Weighted clusters for the SU(3) Heisenberg model on the triangle-decorated square lattice, J = (1, 1)

SU(3) spins, each with three colours, sit on the infinite square lattice with an extra site joined to both ends of every bond. Its 2D cell has three sites (A, B1, B2), and A(1,0) is A shifted by (1,0) cells. Each cell's six bonds form two symmetry classes:
class 1, J₁ = 1: A–A(1,0), A–A(0,1) (original bonds, making a connected net)
class 2, J₂ = 1: A–B1, A–B1(0,1), A–B2, A–B2(1,0) (making a connected net)
H = Σ J Pᵢⱼ counts each bond once. Pᵢⱼ swaps two sites' colours. Bound the ground-state energy per site, e.

Bounds are rounded outwards (lower ones down, upper ones up), and a tiny safety margin can shift even round values. Gaps and percentages come from the printed numbers.

Let p₁, p₂ be the means of ⟨P⟩ over each class. Then e = (2/3)p₁ + (4/3)p₂. The contents of Young diagrams with at most three rows show 4p₂ ≥ −2 on a four-arm star (A, B1, B2, B1(0,1), B2(1,0)) and 4p₁ + 4p₂ ≥ −2 on an eight-arm star. Multiplying by 1/6 and 1/6 and summing gives e ≥ −0.6667.

Any state bounds e from above. These repeat a unit along the given cell vectors, perhaps with commuting or disjoint gates on top, so that interval arithmetic can evaluate them on the infinite lattice.
optimized unit | repeated by | e ≤
six unentangled spins | (1,1) (1,−1) | 10⁻⁶
two 9-site clusters | (2,−2) (1,2) | −0.3413
two 9-site clusters joined by four 3-site gates | (2,−2) (1,2) | −0.4166

For Anderson's cluster bound, spread one cell's total couplings, 2 for p₁ and 4 for p₂, over the matching terms in a cluster, to make an operator W. Averaged over its symmetry copies, ⟨W⟩ = 3e in the ground state, so e ≥ λ/3 for its lowest eigenvalue λ. The weights can be tuned, and other terms added with weights that cancel over equivalent places, since neither changes that average. These are five of 38 clusters tried with tuned weights, each the best trade-off of bound and simplicity in its size range, except III, picked as a weaker contrast:
I, a class-2 bond with three of its seven neighbours: A, B1, A(0,1), B2, B2(1,0)
II, A with six of its eight neighbours: A, B2, A(−1,0), B2(1,0), A(1,0), B1, B1(0,1)
III, a class-1 square with four of its 20 neighbours: A, A(1,0), A(1,1), A(0,1), B1(0,1), B2(1,0), B1(1,1), B2(1,1)
IV, A with its eight neighbours: A, B1, B2, B1(0,1), B2(1,0), A(1,0), A(−1,0), A(0,1), A(0,−1)
V, a class-2 bond with its seven neighbours and two further sites: A, B1, A(0,−1), B1(0,1), A(0,1), B2, B2(1,0), A(1,0), A(−1,0), B2(0,−1), B2(1,−1)

The table has certified lower bounds on e, with the number of free weights in brackets. The gap is from a row's best bound to the best trial state's energy, relative to 1.0833, that state's depth below the infinite-temperature energy 2/3.
cluster | sites | bonds by class | equal weights | tuned weights | added pair terms | added three-site terms | gap | seconds
I | 5 | 1+3 | −1.1112 | −1.1112 (1) | none free | none free | 64% | 0.2
II | 7 | 2+6 | −0.9880 | −0.6667 (2) | −0.6667 (3) | −0.6667 (5) | 23% | 0.3
III | 8 | 4+8 | −0.9715 | none free | none free | none free | 51% | 0.1
IV | 9 | 4+8 | −1.0001 | −0.5760 (1) | none free | none free | 15% | 0.6
V | 11 | 4+10 | −0.9363 | −0.5755 (8) | −0.5706 (21) | not run | 14% | 22
On V, tuned weights close 69% of the gap from −0.9363 and added pair terms 0.94%. The 7 sites of II beat the 8 of III by 0.3048.

Number the sites of IV from 1 to 9. Each row's terms share its weight evenly.
for | terms | equal weight | mean in a ground state of that W | tuned weight
p₁ | 1–6, 1–7, 1–8, 1–9 | 2 | −0.250 | 2
p₂ | 1–2, 1–3, 1–4, 1–5 | 2 | −0.250 | 3.894
p₂ | 2–9, 3–7, 4–8, 5–6 | 2 | −1.000 | 0.106
Equal weights let p₂ be −1.000 on 2–9 but −0.250 on the equivalent 1–2. Tuning gives these two terms the weights 0.027 and 0.97, and both means become −0.411 in a mixture of the tuned W's lowest states. For the Young diagrams [6,2,1], [4,4,1], [7,1,1], [5,3,1], [5,2,2], W's lowest levels are −1.7280, −1.7277, −1.7174, −1.7145, −1.3830, and no other sector goes below the least of them. With these rounded weights, interval Cholesky factorization proves W ≥ −1.7281, so e ≥ −0.5761. The table's −0.5760 comes from a separate certificate, with the weights tuned to seven decimals.

The best lower bound is the table's entry for V with added pair terms, whose certificate isn't printed. So −0.5706 ≤ e ≤ −0.4166, which is 0.4166 to 0.5706 below the unentangled state's 0.
uncertified mean | optimum of cluster V | best trial state | difference × coefficient in e
p₁ | −0.0421 | 0.0816 | 0.0825
p₂ | −0.4068 | −0.3533 | 0.0713
The last column adds up to 0.1538, which differs from cluster V's gap of 0.1540 owing to rounding.

Retuning cluster IV, without added terms, at other values of J₂ gives these bounds, beside its uncertified means:
J₂ | e ≥ | p₁ | p₂
0.25 | −0.2952 | −0.44 | −0.01
0.5 | −0.3334 | −0.26 | −0.24
0.75 | −0.4456 | −0.12 | −0.37
1.25 | −0.7181 | 0.02 | −0.44
1.5 | −0.8677 | 0.07 | −0.46
2 | −1.1796 | 0.14 | −0.48
Used as a trial state at another J₂, the original ground state has energy e + ((4/3)p₂)(J₂ − 1), which can't be below that row's bound. Since e ≤ −0.4166, J₂ = 2 gives p₂ ≥ (−1.1796 + 0.4166)/(4/3) ≥ −0.573 and J₂ = 0.5 gives p₂ ≤ (−0.3334 + 0.4166)/(−2/3) ≤ −0.124.